Bounds on ground-state correlations in the ionic t–V model on the diamond lattice at n = 2/3

Spinless fermions move on an infinite three-dimensional lattice with sites A and B in each cell. Each cell's bonds, with the far end's cell offset in brackets, are A–B, B–A(1,0,0), B–A(0,1,0), B–A(0,0,1). Each site has four bonds.

  H = Σ_bonds [−t T_ij + V n_i n_j] + Σ_sites ε n_i,

with T_ij = c†_i c_j + h.c. and n_i = c†_i c_i. Here t = 1 and V = 6; ε = −0.25 on A; ε = 0.25 on B. There are n = 2/3 fermions per site, or 4/3 per cell, and e is the ground-state energy per site. What can be proved about ⟨n(A000)⟩ and ⟨T(A000,B000)⟩ and about other local means, in any ground state averaged over the translations and point symmetries of H? Sites are named by position, so B100 is site B of cell (1,0,0).

Bounds and proved ranges are rounded outwards (lower ends down, upper ends up), and a tiny safety margin can shift even round values. Percentages and ratios come from the printed numbers.

The state's expectation values (moments) have the given density, and obey four more kinds of constraint. Minimizing and maximizing a mean over all symmetric moments that do so is a semidefinite program, whose dual certifies the range.

Positivity: ⟨O†O⟩ ≥ 0 for every O on one bond, and for all linear combinations of the following. Operators are taken from windows: those of radius 0 to 3, counted in bonds, around the sites A000 B000 hold 2, 8, 26 and 56 sites. The largest supplies c_i. That of radius 2 supplies n_i; c†_i c_j; c_i c_j; ñ_i c_j. Here a pair i, j is a bond; ñ_i = n_i − ½. Adjoints are included. Positivity is also imposed for all O on the sites B000 A001 B001 A010 B010 A011. These involve 371 moments and give e ≥ 3.455.

Energy: a ground state lies below every trial state. Uncorrelated sites, filled at random so as to minimize just the on-site terms, have energy 47/12. A Hartree–Fock state in a doubled cell (densities that differ by up to 0.43 on equivalent sites) gives e ≤ 3.748. Separate rods holding 19/24 of the bonds, in matrix-product states of bond dimension 120, give e ≤ 3.712. Large domains of trial states with densities 1/2 and 3/4 give e ≤ 3.686. So the moments' energy is held below 3.686.

Stationarity: ⟨[H, O]⟩ = 0 for every number-conserving O. A search among O of low degree gave ten independent equations with no new moments, raising the bound to 3.456. An example follows.
O = c†_i c_j − h.c., with i = B100, j = A100, gives after merging equivalent terms
  −2⟨n(A100)⟩ + 2⟨n(B100)⟩ + 0.5⟨T(A100,B100)⟩ − 3⟨T(A100,A101)⟩ + 3⟨T(B000,B100)⟩ + 18⟨n(A100) T(B100,A101)⟩ − 18⟨n(B000) T(A100,B100)⟩ = 0.
Without stationarity, the moments found at the lowest and highest ⟨n(A000)⟩ make it 0.76 and −0.98.

Stability: the state is a ground state of H − μN for some chemical potential μ, so ⟨O†[H − μN, O]⟩ ≥ 0. This is imposed for linear combinations of one-site operators from the window of radius 2. Since μ is unknown, they have to conserve N. For Hermitian O it is the sum rule ⟨[O, [H, O]]⟩ ≥ 0:
  O = n(A000) gives 4⟨T(A000,B000)⟩ ≥ 0.

The table has the proved ranges as constraints are added, and then as some are weakened again.
constraints | ⟨n(A000)⟩ | ⟨T(A000,B000)⟩ | seconds
single bonds and energy | 0.348 to 0.995 | 0.115 to 0.667 | <0.1
positivity and energy | 0.411 to 0.977 | 0.119 to 0.385 | 5
+ stationarity | 0.435 to 0.960 | 0.131 to 0.383 | 4
+ stability | 0.435 to 0.960 | 0.131 to 0.383 | 4
all four, with the mean-field ceiling 3.748 | 0.407 to 0.976 | 0.098 to 0.389 | 4
no energy ceiling | 0.336 to 0.998 | −0.001 to 0.398 | 4
no energy ceiling and no stability | 0.336 to 0.998 | −0.398 to 0.398 | 5
For ⟨n(A000)⟩, stationarity narrows the range by 7.2%. With no ceiling it is 1.3 times as wide. For ⟨T(A000,B000)⟩, stationarity narrows the range by 5.3%. With no ceiling it is 1.6 times as wide, and there stability cuts 50% of the range.

With all constraints, the proved ranges are these, beside uncertified values.
mean | bonds apart | proved range | best trial state | mean field
⟨n(A000)⟩ | 0 | 0.435 to 0.960 | 0.868 | 0.965
⟨n(B000)⟩ | 0 | 0.374 to 0.899 | 0.465 | 0.369
⟨T(A000,B000)⟩ | 1 | 0.131 to 0.383 | 0.175 | 0.165
⟨T(A000,A001)⟩ | 2 | −0.179 to 0.131 | −0.022 | −0.016
⟨T(B000,B001)⟩ | 2 | −0.202 to 0.179 | −0.026 | −0.133
⟨n(A000) n(B000)⟩ | 1 | 0.333 to 0.372 | 0.341 | 0.346
⟨n(A000) n(A001)⟩ | 2 | 0.208 to 0.925 | 0.761 | 0.931
⟨n(B000) n(B001)⟩ | 2 | 0.093 to 0.819 | 0.318 | 0.129

The ranges exclude the mean-field value of ⟨n(A000)⟩, ⟨n(B000)⟩ and ⟨n(A000) n(A001)⟩. The energy itself is known to 99.6% of the 0.231 gained over the uncorrelated sites: 3.456 ≤ e ≤ 3.686.